Binary alloy on the three-layer fcc(100) film, with V₁, V₁′, V₁″, V₂, ε_A and ε_B

The infinite three-layer fcc(100) film consists of the integer points (x, y, z) with x + y + z even and z = 0, 2 (type A) or 1 (type B), with metric R² = x² + y² + z². Each site has an occupation n = 0 or 1, and H = Σ V nᵢnⱼ, counting each pair once, with couplings labelled by symmetry class. A solute atom also costs ε_A on type A and ε_B on type B. A solute atom has n = 1, and a host atom n = 0.

class | R² | example | pairs per site
1 | 2 | (0,0,0) to (1,0,1), A–B | 8/3
1′ | 2 | (0,0,0) to (1,1,0), A–A | 4/3
1″ | 2 | (1,0,1) to (0,1,1), B–B | 2/3
2 | 4 | (0,0,0) to (2,0,0), A–A, Δz = 0 | 4/3

Bound the least energy per site E₀ at each concentration θ from 0 to 1, for (V₁, V₁′, V₁″, V₂, ε_A, ε_B) = (2, 1, 2, −1, 0, 2), (10, 2, −9, 6, 7, 0), (4, 1, 2, 1, 0, 4), (6, 5, 3, 3, 0, 4) and (4, 1, 3, 2, 0, 0).

With spatial averages θ = ⟨n⟩ and P = ⟨nᵢnⱼ⟩, the energy per site is E = (8/3)V₁P₁ + (4/3)V₁′P₁′ + (2/3)V₁″P₁″ + (4/3)V₂P₂ + (2/3)ε_A θ_A + (1/3)ε_B θ_B. An inequality that holds in every state of a small cluster can be averaged over all the cluster's symmetry images. That makes it a linear constraint on these moments in any configuration, periodic or not. Below, a, b, c, … are the values on a cluster's sites, in order, and brackets give the classes of their pairs. Coexisting domains of two structures attain the chord between their points (θ, E). Kanamori's method proves a chord to be E₀ by writing E minus the chord as a sum of nonnegative terms. Overall θ = (2θ_A + θ_B)/3.

For (2, 1, 2, −1, 0, 2), E = (2/3)θ_B + (16/3)P₁ + (4/3)P₁′ + (4/3)P₁″ − (4/3)P₂. A search of periodic cells suggests these structures, with moments (θ_A, θ_B, P₁, P₁′, P₁″, P₂):
I: the pure host; (0, 0, 0, 0, 0, 0); θ = 0, E = 0
II: solute atoms only where 2x + z ≡ 0 mod 4 (6-site cell); (1/2, 0, 0, 0, 0, 1/2); θ = 1/3, E = −2/3
III: solute atoms on type A and host atoms on type B; (1, 0, 0, 1, 0, 1); θ = 2/3, E = 0
IV: host atoms only where 2x + z ≡ 1 mod 4 (6-site cell); (1, 1/2, 1/2, 1, 0, 1); θ = 5/6, E = 3
V: the pure solute; (1, 1, 1, 1, 1, 1); θ = 1, E = 22/3

On the pair a (0,0,0), b (2,0,0) [types AA; in class 2], L₁ = ⟨b(1−a)⟩ = θ_A − P₂ ≥ 0.
Chord I–II is exact, as E + 2θ = (4/3)L₁ + (4/3)θ_B + (16/3)P₁ + (4/3)P₁′ + (4/3)P₁″ ≥ 0.
On (0,0,0), (1,1,0) [types AA; in class 1′], L₂ = ⟨(1−a)(1−b)⟩ = 1 − 2θ_A + P₁′ ≥ 0.
Chord II–III is exact, as E − (2θ − 4/3) = (4/3)L₁ + (4/3)L₂ + (16/3)P₁ + (4/3)P₁″ ≥ 0.
On (0,0,0), (1,0,1) [types AB; in class 1], L₃ = ⟨(1−a)(1−b)⟩ = 1 − θ_A − θ_B + P₁ ≥ 0.
Chord III–IV is exact, as E − (18θ − 12) = (4/3)L₂ + (16/3)L₃ + 4(1 − θ_A) + (4/3)P₁″ + (4/3)(1 − P₂) ≥ 0.
On (1,0,1), (0,1,1) [types BB; in class 1″], L₄ = ⟨(1−a)(1−b)⟩ = 1 − 2θ_B + P₁″ ≥ 0.
Chord IV–V is exact, as E − (26θ − 56/3) = (4/3)L₂ + (16/3)L₃ + (4/3)L₄ + (28/3)(1 − θ_A) + (4/3)(1 − P₂) ≥ 0.

The formation energies E − (22/3)θ are −28/9 (II), −44/9 (III) and −28/9 (IV). A linear program at fixed θ also bounds E₀, starting from the range that the one-site moments leave each term alone (Fréchet's inequalities). At the θ of II, III and IV these already give E₀ ≥ −2/3, 0 and 3, which they attain. The L add nothing there.

For (10, 2, −9, 6, 7, 0), E = (14/3)θ_A + (80/3)P₁ + (8/3)P₁′ − 6P₁″ + 8P₂. The candidates are:
I: θ = 0, E = 0
VI: host atoms on type A and solute atoms on type B; (0, 1, 0, 0, 1, 0); θ = 1/3, E = −6
VII: solute atoms only at (0,0,0), (1,0,1), (0,1,1), (1,2,1), (0,3,1), (1,1,2), with periods (2,2,0), (2,−2,0) (12-site cell); (1/4, 1, 1/4, 0, 1, 0); θ = 1/2, E = 11/6
VIII: host atoms only at (0,0,0), (0,2,2), with periods (1,1,0), (2,−2,0) (6-site cell); (1/2, 1, 1/2, 1/4, 1, 0); θ = 2/3, E = 31/3
IX: host atoms only at (0,0,0), (1,1,2), with periods (2,2,0), (2,−2,0) (12-site cell); (3/4, 1, 3/4, 1/2, 1, 1/2); θ = 5/6, E = 137/6
V: θ = 1, E = 36

On the sites of L₄, L₅ = ⟨a(1−b)⟩ = θ_B − P₁″ ≥ 0.
Chord I–VI is exact, as E + 18θ = 6L₅ + (50/3)θ_A + (80/3)P₁ + (8/3)P₁′ + 8P₂ ≥ 0.
On the right triangle a (0,0,0), b (2,0,0), c (1,0,1) [types AAB; ac, bc in class 1; ab in 2], the integer N = a+b+c has ⟨N⟩ = 2θ_A + θ_B and ⟨N²⟩ = 2θ_A + θ_B + 4P₁ + 2P₂, so (N−1)(N−2) ≥ 0 gives L₆ = 1 − 2θ_A − θ_B + 2P₁ + P₂ ≥ 0.
Chord VI–VII is exact, as E − (47θ − 65/3) = (50/3)L₃ + 6L₅ + 5L₆ + (8/3)P₁′ + 3P₂ ≥ 0.
On the square a (1,−1,0), b (0,0,0), c (2,0,0), d (1,1,0) [types AAAA; ab, ac, bd, cd in 1′; ad, bc in 2], N = a+b+c+d has ⟨N⟩ = 4θ_A and ⟨N²⟩ = 4θ_A + 8P₁′ + 4P₂, so (N−1)(N−2) ≥ 0 gives L₇ = 1 − 4θ_A + 4P₁′ + 2P₂ ≥ 0.
Chord VII–VIII is exact, as E − (51θ − 71/3) = (58/3)L₃ + 6L₅ + (11/3)L₆ + (2/3)L₇ + 3P₂ ≥ 0.
On the sites of L₁, L₈ = ⟨(1−a)(1−b)⟩ = 1 − 2θ_A + P₂ ≥ 0.
On the sites of L₇, N = a+b+c+d has ⟨N⟩ = 4θ_A and ⟨N²⟩ = 4θ_A + 8P₁′ + 4P₂, so (N−2)(N−3) ≥ 0 gives L₉ = 3 − 8θ_A + 4P₁′ + 2P₂ ≥ 0.
Chord VIII–IX is exact, as E − (75θ − 119/3) = (80/3)L₃ + (5/3)L₅ + (20/3)L₈ + (2/3)L₉ + (13/3)(1 − P₁″) ≥ 0.
Chord IX–V is exact, as E − (79θ − 43) = (8/3)L₂ + (80/3)L₃ + (1/3)L₅ + 8L₈ + (17/3)(1 − P₁″) ≥ 0.
The formation energies E − 36θ are −18 (VI), −97/6 (VII), −41/3 (VIII) and −43/6 (IX).

For (4, 1, 2, 1, 0, 4), E = (4/3)θ_B + (32/3)P₁ + (4/3)P₁′ + (4/3)P₁″ + (4/3)P₂. The candidates are:
I: θ = 0, E = 0
X: solute atoms only at (0,0,0), (1,3,2), with periods (2,2,0), (2,−2,0) (12-site cell); (1/4, 0, 0, 0, 0, 0); θ = 1/6, E = 0
XI: solute atoms only at (0,0,0), (0,2,2), with periods (1,1,0), (2,−2,0) (6-site cell); (1/2, 0, 0, 1/4, 0, 0); θ = 1/3, E = 1/3
XII: solute atoms only at (0,0,0), (1,1,0), (1,3,0), (0,0,2), (1,1,2), (1,3,2), with periods (2,2,0), (2,−2,0) (12-site cell); (3/4, 0, 0, 1/2, 0, 1/2); θ = 1/2, E = 4/3
III: θ = 2/3, E = 8/3
IV: θ = 5/6, E = 26/3
V: θ = 1, E = 16

Chord I–X is exact, as E = (4/3)θ_B + (32/3)P₁ + (4/3)P₁′ + (4/3)P₁″ + (4/3)P₂ ≥ 0.
Chord X–XI is exact, as E − (2θ − 1/3) = (1/3)L₇ + (2/3)θ_B + (32/3)P₁ + (4/3)P₁″ + (2/3)P₂ ≥ 0.
Chord XI–XII is exact, as E − (6θ − 5/3) = (2/3)L₆ + (1/3)L₉ + (28/3)P₁ + (4/3)P₁″ ≥ 0.
Chord XII–III is exact, as E − (8θ − 8/3) = (4/3)L₂ + (4/3)L₆ + 8P₁ + (4/3)P₁″ ≥ 0.
Chord III–IV is exact, as E − (36θ − 64/3) = (4/3)L₂ + (32/3)L₃ + (4/3)L₈ + 8(1 − θ_A) + (4/3)P₁″ ≥ 0.
Chord IV–V is exact, as E − (44θ − 28) = (4/3)L₂ + (32/3)L₃ + (4/3)L₄ + (4/3)L₈ + (40/3)(1 − θ_A) ≥ 0.
The formation energies E − 16θ are −8/3 (X), −5 (XI), −20/3 (XII), −8 (III) and −14/3 (IV).

For (6, 5, 3, 3, 0, 4), E = (4/3)θ_B + 16P₁ + (20/3)P₁′ + 2P₁″ + 4P₂. The candidates are:
I: θ = 0, E = 0
X: θ = 1/6, E = 0
XIII: solute atoms only where 2x + y ≡ 0 mod 5 (15-site cell); (1/5, 1/5, 0, 0, 0, 0); θ = 1/5, E = 4/15
XI: θ = 1/3, E = 5/3
XIV: solute atoms only at (1,−1,0), (0,0,0), (−1,1,0), (1,1,0), (2,2,0), (0,3,1), (1,−1,2), (0,0,2), (−1,1,2), (1,1,2), (2,2,2), with periods (3,3,0), (3,−3,0) (27-site cell); (5/9, 1/9, 0, 1/3, 0, 2/9); θ = 11/27, E = 88/27
XII: θ = 1/2, E = 16/3
III: θ = 2/3, E = 32/3
IV: θ = 5/6, E = 58/3
V: θ = 1, E = 30

Chord I–X is exact, as E = (4/3)θ_B + 16P₁ + (20/3)P₁′ + 2P₁″ + 4P₂ ≥ 0.
On a (1,−1,0), b (0,0,0), c (2,0,0), d (1,1,0), e (1,0,1) [types AAAAB; ae, be, ce, de in 1; ab, ac, bd, cd in 1′; ad, bc in 2], N = a+b+c+d+e has ⟨N⟩ = 4θ_A + θ_B and ⟨N²⟩ = 4θ_A + θ_B + 8P₁ + 8P₁′ + 4P₂, so (N−1)(N−2) ≥ 0 gives L₁₀ = 1 − 4θ_A − θ_B + 4P₁ + 4P₁′ + 2P₂ ≥ 0.
Chord X–XIII is exact, as E − (8θ − 4/3) = (4/3)L₁₀ + (32/3)P₁ + (4/3)P₁′ + 2P₁″ + (4/3)P₂ ≥ 0.
On a (0,0,0), b (2,0,0), c (1,1,0), d (0,2,0), e (1,0,1), f (0,1,1), g (2,1,1) [types AAAABBB], add these lines, whose means follow the arrows:
  −(a + b + c) → −3θ_A
  −(e + f) → −2θ_B
  ae + af + be + bg + ce + cf + cg + df → 8P₁
  ac + bc → 2P₁′
  ef + eg → 2P₁″
  ab + ad → 2P₂
  bf − dg → 0, in a further class 3, with R² = 6
Over 2⁷ states the least sum is −1, so L₁₁ = 1 − 3θ_A − 2θ_B + 8P₁ + 2P₁′ + 2P₁″ + 2P₂ ≥ 0.
Chord XIII–XI is exact, as E − ((21/2)θ − 11/6) = (3/2)L₁₀ + (1/3)L₁₁ + (22/3)P₁ + (4/3)P₁″ + (1/3)P₂ ≥ 0.
On the sites of L₁₀, N = a+b+c+d+2e has ⟨N⟩ = 4θ_A + 2θ_B and ⟨N²⟩ = 4θ_A + 4θ_B + 16P₁ + 8P₁′ + 4P₂, so (N−2)(N−3) ≥ 0 gives L₁₂ = 3 − 8θ_A − 3θ_B + 8P₁ + 4P₁′ + 2P₂ ≥ 0.
On a (1,−1,0), b (0,0,0), c (2,0,0), d (1,1,0), e (2,2,0), f (1,0,1), g (0,1,1) [types AAAAABB], add:
  −d − 2(a + b + c) → −7θ_A
  −g − 3f → −4θ_B
  2(af + bf + cf + df + dg) + bg → 11P₁
  ab + ac + bd − de → 2P₁′
  2fg → 2P₁″
  ad + bc + ce → 3P₂
  ag − eg → 0, in class 3
Over 2⁷ states the least sum is −3, so L₁₃ = 3 − 7θ_A − 4θ_B + 11P₁ + 2P₁′ + 2P₁″ + 3P₂ ≥ 0.
Chord XI–XIV is exact, as E − ((43/2)θ − 11/2) = (3/2)L₁₂ + (1/3)L₁₃ + (1/3)P₁ + (4/3)P₁″ ≥ 0.
On the regular tetrahedron a (0,0,0), b (1,1,0), c (1,0,1), d (0,1,1) [types AABB; ac, ad, bc, bd in 1; ab in 1′; cd in 1″], N = a+b+c+d has ⟨N⟩ = 2θ_A + 2θ_B and ⟨N²⟩ = 2θ_A + 2θ_B + 8P₁ + 2P₁′ + 2P₁″, so (N−1)(N−2) ≥ 0 gives L₁₄ = 1 − 2θ_A − 2θ_B + 4P₁ + P₁′ + P₁″ ≥ 0.
Chord XIV–XII is exact, as E − ((112/5)θ − 88/15) = (4/5)L₆ + (8/5)L₁₂ + (4/15)L₁₄ + (8/15)P₁ + (26/15)P₁″ ≥ 0.
On the tetrahedron a (0,0,0), b (2,0,0), c (1,1,0), d (1,0,1) [types AAAB; ad, bd, cd in 1; ac, bc in 1′; ab in 2], N = a+b+c+d has ⟨N⟩ = 3θ_A + θ_B and ⟨N²⟩ = 3θ_A + θ_B + 6P₁ + 4P₁′ + 2P₂, so (N−2)(N−3) ≥ 0 gives L₁₅ = 3 − 6θ_A − 2θ_B + 3P₁ + 2P₁′ + P₂ ≥ 0.
Chord XII–III is exact, as E − (32θ − 32/3) = (4/3)L₆ + (4/3)L₁₄ + (8/3)L₁₅ + (2/3)P₁″ ≥ 0.
On the sites of L₁₄, N = a+b+c+d has ⟨N⟩ = 2θ_A + 2θ_B and ⟨N²⟩ = 2θ_A + 2θ_B + 8P₁ + 2P₁′ + 2P₁″, so (N−2)(N−3) ≥ 0 gives L₁₆ = 3 − 4θ_A − 4θ_B + 4P₁ + P₁′ + P₁″ ≥ 0.
Chord III–IV is exact, as E − (52θ − 24) = (16/3)L₂ + (32/3)L₃ + 4L₈ + (4/3)L₁₆ + (2/3)P₁″ ≥ 0.
Chord IV–V is exact, as E − (64θ − 34) = (20/3)L₂ + 16L₃ + 2L₄ + 4L₈ + (16/3)(1 − θ_A) ≥ 0.
The formation energies E − 30θ are −5 (X), −86/15 (XIII), −25/3 (XI), −242/27 (XIV), −29/3 (XII), −28/3 (III) and −17/3 (IV).

For (4, 1, 3, 2, 0, 0), E = (32/3)P₁ + (4/3)P₁′ + 2P₁″ + (8/3)P₂. The candidates are:
I: θ = 0, E = 0
XIII: θ = 1/5, E = 0
XI: θ = 1/3, E = 1/3
XIV: θ = 11/27, E = 28/27
XII: θ = 1/2, E = 2
III: θ = 2/3, E = 4
IV: θ = 5/6, E = 28/3
V: θ = 1, E = 50/3

Chord I–XIII is exact, as E = (32/3)P₁ + (4/3)P₁′ + 2P₁″ + (8/3)P₂ ≥ 0.
Chord XIII–XI is exact, as E − ((5/2)θ − 1/2) = (1/6)L₁₀ + (1/3)L₁₁ + (22/3)P₁ + (4/3)P₁″ + (5/3)P₂ ≥ 0.
Chord XI–XIV is exact, as E − ((19/2)θ − 17/6) = (4/3)L₆ + (1/6)L₁₂ + (1/3)L₁₃ + 3P₁ + (4/3)P₁″ ≥ 0.
Chord XIV–XII is exact, as E − ((52/5)θ − 16/5) = (32/15)L₆ + (4/15)L₁₂ + (4/15)L₁₄ + (16/5)P₁ + (26/15)P₁″ ≥ 0.
Chord XII–III is exact, as E − (12θ − 4) = (8/3)L₆ + (4/3)L₁₄ + (4/3)θ_B + (2/3)P₁″ ≥ 0.
Chord III–IV is exact, as E − (32θ − 52/3) = (4/3)L₂ + (32/3)L₃ + (8/3)L₈ + (8/3)(1 − θ_A) + 2P₁″ ≥ 0.
Chord IV–V is exact, as E − (44θ − 82/3) = (4/3)L₂ + (32/3)L₃ + 2L₄ + (8/3)L₈ + (32/3)(1 − θ_A) ≥ 0.
The formation energies E − (50/3)θ are −10/3 (XIII), −47/9 (XI), −466/81 (XIV), −19/3 (XII), −64/9 (III) and −41/9 (IV).

The searches whose results were kept took 0.7 s.